Ising chain, with J₁, J₃, J₄, K, L and h

An infinite chain has spins σ = ±1. The energy is the sum over i of w = J₁σᵢ₋₁σᵢ + J₃σᵢ₋₃σᵢ + J₄σᵢ₋₄σᵢ + Kσᵢ₋₂σᵢ₋₁σᵢ + Lσᵢ₋₃σᵢ₋₁σᵢ − hσᵢ. Bound the least energy per site, E₀, over all sequences, for (J₁, J₃, J₄, K, L, h) = (−1, 3, 2, −1, 1, 2), (−2, 2, 1, 2, 1, 1) and (2, 3, 1, 3, −2, 5).

A sequence is a walk v → v′ on 16 states, the last four symbols, and w(x) is the cost of appending x. For any function u, u(v′) − u(v) telescopes, so E₀ ≥ min [w + u(v′) − u(v)] over all steps. Any cycle's mean cost is an upper bound, and the best u reaches the minimum mean cycle.

For (−1, 3, 2, −1, 1, 2), no step is cheaper than appending + to −−++, so E₀ ≥ −1 − 3 − 2 − 1 − 1 − 2 = −10. Let fₖ(v) = min [w + fₖ₋₁(v′)], with f₀ = 0, be the least cost of k steps from v.

v | w(+) | w(−) | f₁ | f₂ | f₃ | f₄ | f₅ | f₆
++++ | 2 | −2 | −2 | −6 | −8 | −10 | −18 | −28
+++− | 4 | −4 | −4 | −6 | −8 | −16 | −26 | −28
++−+ | 4 | −4 | −4 | −4 | −6 | −10 | −20 | −22
++−− | 2 | −2 | −2 | −4 | −12 | −22 | −24 | −26
+−++ | −6 | 6 | −6 | −8 | −10 | −14 | −16 | −20
+−+− | 0 | 0 | 0 | −2 | −6 | −16 | −18 | −20
+−−+ | −4 | 4 | −4 | −14 | −16 | −18 | −22 | −24
+−−− | −2 | 2 | −2 | −10 | −20 | −22 | −24 | −28
−+++ | −2 | 2 | −2 | −4 | −8 | −10 | −14 | −24
−++− | 0 | 0 | 0 | −4 | −4 | −12 | −22 | −24
−+−+ | 0 | 0 | 0 | −6 | −8 | −10 | −16 | −18
−+−− | −2 | 2 | −2 | −6 | −16 | −18 | −20 | −24
−−++ | −10 | 10 | −10 | −12 | −14 | −18 | −20 | −24
−−+− | −4 | 4 | −4 | −4 | −10 | −12 | −14 | −20
−−−+ | −8 | 8 | −8 | −18 | −20 | −22 | −26 | −28
−−−− | −6 | 6 | −6 | −14 | −24 | −26 | −28 | −32

Cutting the walk into free pieces of k steps gives E₀ ≥ min fₖ/k = −10, −9, −8, −13/2, −28/5, −16/3. Karp's algorithm finds the cycle (++++−−−), which gives E₀ ≤ −30/7, leaving gaps of 56%, 46%, 36%, 22%, 13%, 10%. Gaps are relative to the full range of the energy per site, from the minimum to the maximum mean cycle, 72/7. Take u = min [fₖ + (30/7)k] over k = 0 to 6. Then no excess Δ = w + u(v′) − u(v) + 30/7 is negative:

v | u | Δ(+) | Δ(−)
++++ | −16/7 | 44/7 | 0
+++− | −32/7 | 90/7 | 0
++−+ | 0 | 46/7 | 2/7
++−− | −34/7 | 40/7 | 0
+−++ | −12/7 | 0 | 80/7
+−+− | 0 | 30/7 | 8/7
+−−+ | −38/7 | 0 | 96/7
+−−− | −50/7 | 0 | 16/7
−+++ | 0 | 0 | 12/7
−++− | −4/7 | 34/7 | 0
−+−+ | 0 | 18/7 | 30/7
−+−− | −22/7 | 0 | 16/7
−−++ | −40/7 | 0 | 136/7
−−+− | 0 | 2/7 | 36/7
−−−+ | −66/7 | 0 | 152/7
−−−− | −78/7 | 0 | 72/7

Δ vanishes along +−−− → −−−+ → −−++ → −+++ → ++++ → +++− → ++−− → +−−−, which repeats (++++−−−), so E₀ = (3J₁ − 5J₃ − 5J₄ + K + L − h)/7 = −30/7. No other cycle ties. A cheapest fault, …(++++−−−) +++−−− (++++−−−)…, pays 12/7 on −+++ → +++−. Now vary J₃ alone. As E₀ is concave, certificates at the crossings and limits (not shown) prove the whole table.

a ground state | E₀ | range
(+) | J₃ − 1 | J₃ ≤ −3/2
(++++−+−−) | −5/2 | −3/2 ≤ J₃ ≤ 0
(++++−−−−) | (−5 − J₃)/2 | 0 ≤ J₃ ≤ 5/3
(++++−−−) | (−15 − 5J₃)/7 | 5/3 ≤ J₃ ≤ 4
(+++−−−) | −1 − J₃ | J₃ ≥ 4

For (−2, 2, 1, 2, 1, 1), no step is cheaper than appending + to −−−+, so E₀ ≥ −2 − 2 − 1 − 2 − 1 − 1 = −9.

v | w(+) | w(−) | f₁ | f₂ | f₃ | f₄ | f₅ | f₆ | f₇
++++ | 3 | −3 | −3 | −4 | −9 | −12 | −15 | −20 | −25
+++− | 1 | −1 | −1 | −6 | −9 | −12 | −17 | −22 | −23
++−+ | −1 | 1 | −1 | −4 | −5 | −6 | −11 | −14 | −17
++−− | 5 | −5 | −5 | −8 | −11 | −16 | −21 | −22 | −23
+−++ | −3 | 3 | −3 | −4 | −5 | −10 | −13 | −16 | −21
+−+− | −1 | 1 | −1 | −4 | −7 | −8 | −13 | −18 | −19
+−−+ | −7 | 7 | −7 | −12 | −13 | −14 | −19 | −22 | −25
+−−− | 3 | −3 | −3 | −6 | −11 | −16 | −17 | −18 | −23
−+++ | 1 | −1 | −1 | −2 | −7 | −10 | −13 | −18 | −23
−++− | −1 | 1 | −1 | −4 | −7 | −10 | −15 | −20 | −21
−+−+ | −3 | 3 | −3 | −6 | −7 | −8 | −13 | −16 | −19
−+−− | 3 | −3 | −3 | −6 | −9 | −14 | −19 | −20 | −21
−−++ | −5 | 5 | −5 | −6 | −7 | −12 | −15 | −18 | −23
−−+− | −3 | 3 | −3 | −6 | −9 | −10 | −11 | −16 | −19
−−−+ | −9 | 9 | −9 | −14 | −15 | −16 | −21 | −24 | −27
−−−− | 1 | −1 | −1 | −8 | −13 | −14 | −15 | −20 | −23

So E₀ ≥ min fₖ/k = −9, −7, −5, −4, −21/5, −4, −27/7. Karp's algorithm finds the cycle (+++−−−−), which gives E₀ ≤ −23/7, leaving gaps of 75%, 49%, 23%, 9.4%, 12%, 9.4%, 7.5%. Gaps are relative to the full range, 160/21. Take u = min [fₖ + (23/7)k] over k = 0 to 7. Then no excess Δ = w + u(v′) − u(v) + 23/7 is negative:

v | u | Δ(+) | Δ(−)
++++ | −2 | 44/7 | 0
+++− | −16/7 | 46/7 | 0
++−+ | 0 | 16/7 | 30/7
++−− | −32/7 | 52/7 | 0
+−++ | 0 | 2/7 | 6
+−+− | 0 | 16/7 | 12/7
+−−+ | −38/7 | 0 | 110/7
+−−− | −20/7 | 12/7 | 0
−+++ | 0 | 16/7 | 0
−++− | −2/7 | 18/7 | 0
−+−+ | 0 | 2/7 | 44/7
−+−− | −18/7 | 24/7 | 0
−−++ | −12/7 | 0 | 68/7
−−+− | 0 | 2/7 | 26/7
−−−+ | −52/7 | 0 | 138/7
−−−− | −22/7 | 0 | 16/7

Δ vanishes along −−−− → −−−+ → −−++ → −+++ → +++− → ++−− → +−−− → −−−−, which repeats (+++−−−−), so E₀ = (3J₁ − 5J₃ − 5J₄ − K − L + h)/7 = −23/7. No other cycle ties. A cheapest fault, …(+++−−−−) +++−−−+++−−−− (+++−−−−)…, pays 12/7 on +−−− → −−−+. Now vary L alone.

a ground state | E₀ | range
(++−−−+−) | (7L − 2)/7 | L ≤ −23/7
(++−−−) | (3L − 8)/5 | −23/7 ≤ L ≤ −11/4
(++++−−−) | (L − 20)/7 | −11/4 ≤ L ≤ −1
(+++−−−−) | (−22 − L)/7 | −1 ≤ L ≤ 11/3
(−) | −L | L ≥ 11/3

For (2, 3, 1, 3, −2, 5), no step is cheaper than appending + to −−+−, so E₀ ≥ −2 − 3 − 1 − 3 − 2 − 5 = −16.

v | w(+) | w(−) | f₁ | f₂ | f₃ | f₄
++++ | 2 | −2 | −2 | −6 | −10 | −16
+++− | −4 | 4 | −4 | −8 | −14 | −20
++−+ | −4 | 4 | −4 | −10 | −16 | −18
++−− | 2 | −2 | −2 | −10 | −18 | −20
+−++ | 0 | 0 | 0 | −6 | −10 | −16
+−+− | −14 | 14 | −14 | −20 | −22 | −28
+−−+ | −6 | 6 | −6 | −10 | −16 | −18
+−−− | −8 | 8 | −8 | −16 | −18 | −22
−+++ | 0 | 0 | 0 | −4 | −8 | −14
−++− | −6 | 6 | −6 | −10 | −16 | −22
−+−+ | −6 | 6 | −6 | −8 | −14 | −16
−+−− | 0 | 0 | 0 | −8 | −16 | −18
−−++ | −2 | 2 | −2 | −4 | −8 | −14
−−+− | −16 | 16 | −16 | −22 | −24 | −30
−−−+ | −8 | 8 | −8 | −10 | −14 | −16
−−−− | −10 | 10 | −10 | −18 | −20 | −24

So E₀ ≥ min fₖ/k = −16, −11, −8, −15/2. Karp's algorithm finds the cycle (++−+−), which gives E₀ ≤ −22/5, leaving gaps of 81%, 46%, 25%, 22%. Gaps are relative to the full range, 72/5. Take u = min [fₖ + (22/5)k] over k = 0 to 4. Then no excess Δ = w + u(v′) − u(v) + 22/5 is negative:

v | u | Δ(+) | Δ(−)
++++ | 0 | 32/5 | 0
+++− | −12/5 | 0 | 6
++−+ | −14/5 | 16/5 | 0
++−− | −24/5 | 42/5 | 0
+−++ | 0 | 22/5 | 0
+−+− | −56/5 | 0 | 134/5
+−−+ | −14/5 | 6/5 | 0
+−−− | −36/5 | 0 | 52/5
−+++ | 0 | 22/5 | 2
−++− | −22/5 | 0 | 10
−+−+ | −8/5 | 0 | 4/5
−+−− | −14/5 | 22/5 | 0
−−++ | 0 | 12/5 | 2
−−+− | −66/5 | 0 | 154/5
−−−+ | −18/5 | 0 | 14/5
−−−− | −46/5 | 0 | 72/5

Δ vanishes along +−+− → −+−+ → +−++ → −++− → ++−+ → +−+−, which repeats (++−+−), so E₀ = (J₃ + L − 3J₁ − 3J₄ − 3K − h)/5 = −22/5. No other cycle ties. A cheapest fault, …(++−+−) +− (++−+−)…, pays 4/5 on −+−+ → +−+−. Now vary h ≥ 0 alone.

a ground state | E₀ | range
(+−) | −4 | 0 ≤ h ≤ 3
(++−+−) | (−17 − h)/5 | 3 ≤ h ≤ 21/2
(++++−+−) | (−7 − 3h)/7 | 21/2 ≤ h ≤ 35/3
(++++−) | (5 − 3h)/5 | 35/3 ≤ h ≤ 15
(+) | 7 − h | h ≥ 15